Error bounds on the spin population of Mg in triplet MgN⁺

MgN⁺ has a bond of 2.04 Å, with z pointing from Mg to N. Ĥ is the Coulomb Hamiltonian of 6 electrons (12 more are frozen) in 8 orbitals: 5σ² 6σ² 2π² of Hartree–Fock (ROHF) in cc-pVTZ, and the 4 virtual combinations closest to the ANO-RCC-MB space. Its rounded integrals define a finite-basis problem, not the continuum one. Energies are in mEh, with totals counted from E(ROHF) = −253.729 Eh. The spin-averaged Fock levels are 5σ −1121 (88% on N), 6σ −579 (79% on N), 2π −339 (97% on N), 7σ −250 (88% on Mg), 3π −122 (97% on Mg) and 8σ 31 (79% on Mg). Percentages are uncertified weights of orbitals on atoms and, below, of vectors in excitations i → a of the ROHF determinant (only the largest are listed).

ψ is the lowest of 384 ³A₂ states (in C₂v), and A is the spin population of Mg, n↑ − n↓ on that atom for the largest S_z. Operators are projected on these states. Atomic orbitals are the valence ANO-RCC-MB functions, projected on the active orbitals and Löwdin-orthogonalized. Enclose ⟨A⟩ in ψ from the means E, a and standard deviations σ, Δ of Ĥ, A in trial states φ: configuration interaction truncated by excitation rank. A sharp floor under the second level may be used. Bounds are rounded outwards. Widths are taken from the printed bounds; other table entries, intermediate steps and diagnostics use unrounded values.

As an exception, ratios quoted in the text come from the printed numbers. Bounds on sin θ are rounded up, and the worst-case cos θ down.

The one-electron matrix of n↑ has the rounded eigenvalues 0 (×4), 1 (×4). Filling the unrounded ones from either end with 4 up spins and 2 down spins gives A₋ = −2 ≤ A ≤ A₊ = 4. The determinant's Δ² = 0.547² is 30% 6σ → 7σ, 30% 5σ → 8σ and 20% 6σ → 8σ, and its σ² = 155² is 14% 6σ² → 7σ², 11% 6σ² → 7σ 8σ and 10% 5σ 6σ → 7σ 8σ. The second ³A₂ level (78% 6σ → 7σ), rounded down, is β = 58. A verified Cholesky factorization of Ĥ − β plus a rank-one term proves that only ψ lies below it (this step needs the whole matrix, and is not timed below).

Write ψ = φ cos θ + χ sin θ, with χ ⊥ φ. Any admixture of levels above β adds to the spread of φ's energy, so (Temple, Eckart) tan θ ≤ σ/(β − E), which for CISD is 50.83/(58 + 40.2): at worst, sin θ = 0.460 and cos θ = 0.8879. If B ⪰ 0 has mean b in φ, Cauchy–Schwarz gives ⟨B⟩ ≥ ⟨ψ|B|φ⟩²/b ≥ (b cos θ − Δ sin θ)²/b for a positive bracket (Weinhold). Here a = −0.181 and Δ = 0.5458. For B = A + 2 the bracket is 1.819×0.8879 − 0.5458×0.460 = 1.364, so ⟨A⟩ ≥ −2 + 1.364²/1.819 ≈ −0.98. For B = 4 − A the bracket is 4.181×0.8879 − 0.5458×0.460 = 3.461, so ⟨A⟩ ≤ 4 − 3.461²/4.181 ≈ 1.14.

The same steps for each trial state, with the milliseconds taken to find it, give:
φ | dimension | ms | E | σ | a | Δ | sin θ ≤ | lower | upper
ROHF | 1 | <0.1 | 0.0 | 155 | 0.061 | 0.547 | 0.937 | −1.98 | 3.82
CIS | 15 | 0.2 | −6.4 | 155 | −0.106 | 0.466 | 0.924 | −1.96 | 3.69
CISD | 85 | 0.5 | −40.2 | 50.8 | −0.181 | 0.546 | 0.460 | −0.98 | 1.14
CISDT | 227 | 2 | −41.8 | 11.4 | −0.183 | 0.544 | 0.114 | −0.33 | 0.00
CISDTQ | 349 | 5 | −41.9 | 3.89 | −0.184 | 0.544 | 0.0389 | −0.229 | −0.135
CISDTQ5 | 383 | 7 | −41.9 | 0.396 | −0.1836 | 0.544 | 0.00397 | −0.1879 | −0.1791

The ROHF value, 0.06059, is first excluded by CISDT, and CISDTQ5 proves that correlation in this space lowers ⟨A⟩ by 0.2396 to 0.2485. ⟨A⟩ is negative, as CISDTQ is the first to prove, which no single ROHF determinant can reproduce. The width at CISDTQ5 is 3.6% of 0.245, the distance from ROHF's 0.061 to the uncertified true −0.184.

Diagonalization (uncertified) gives E₀ = −41.87 and ⟨A⟩ = −0.18355, and locates the slack. For some of the trial states, the table compares the bound on sin θ that an exact E₀ would allow with the true value, and then shows what the error χ is made of and how much it changes ⟨A⟩:
φ | E − E₀ | Eckart's √((E − E₀)/(β − E₀)) | true sin θ | χ | unsigned cosine of χ and (A − a)φ | linear term, sin 2θ ⟨χ, Aφ⟩ | ⟨A⟩ − a
CISD | 1.6 | 0.13 | 0.040 | 79% triples | 0.11 | −0.0046 | −0.0030
CISDT | 0.053 | 0.023 | 0.0049 | 86% quadruples | 0.058 | −0.00031 | −0.00029
CISDTQ | 0.0040 | 0.0064 | 0.0011 | 92% 5-fold excitations | 0.0080 | 9.4×10⁻⁶ | 1.1×10⁻⁵
CISDTQ5 | 2.6×10⁻⁵ | 0.00051 | 6.7×10⁻⁵ | 95% 6-fold excitations | 0.00021 | 1.5×10⁻⁸ | 2.5×10⁻⁸

At CISDT, the bound on sin θ is 23 times the truth: it allows for an error only 99.9 above E₀, while the root-mean-square excitation is 2320. For CISDT, (A − a)φ is 86% singles and χ mainly quadruples, and taking the two as parallel overstates the linear term 17-fold.

With CISDTQ5's sin θ ≤ 0.00397, other observables are bounded too:
observable | range | ROHF | a | Δ | lower | upper
valence population of N, the number of electrons in its atomic orbitals | [0, 6] | 5.2891 | 5.0733 | 0.609 | 5.0684 | 5.0782
quadrupole moment Θ_zz, ½Σq(3z² − r²) over all charges q, about the centre of nuclear charge (in ea₀²) | [−22.9, 38.9] | 2.06 | 2.14 | 6.76 | 2.09 | 2.20

Varying Mg–N, with new orbitals, CISDTQ5 gives:
Mg–N | β − E | σ | sin θ ≤ | range | a | Δ | lower | upper
1.80 Å | 105 | 0.500 | 0.00475 | [−2, 4] | −0.055 | 0.585 | −0.061 | −0.048
2.04 Å | 100 | 0.396 | 0.00397 | [−2, 4] | −0.1836 | 0.544 | −0.1879 | −0.1791
2.40 Å | 99 | 0.163 | 0.00165 | [−2, 4] | −0.3502 | 0.423 | −0.3516 | −0.3487
2.80 Å | 100 | 0.0347 | 0.000346 | [−2, 4] | −0.43565 | 0.299 | −0.43586 | −0.43544
3.30 Å | 102 | 0.00311 | 3.05×10⁻⁵ | [−2, 4] | −0.473444 | 0.198 | −0.473457 | −0.473431

So ⟨A⟩ falls at each step from 1.80 Å to 3.30 Å.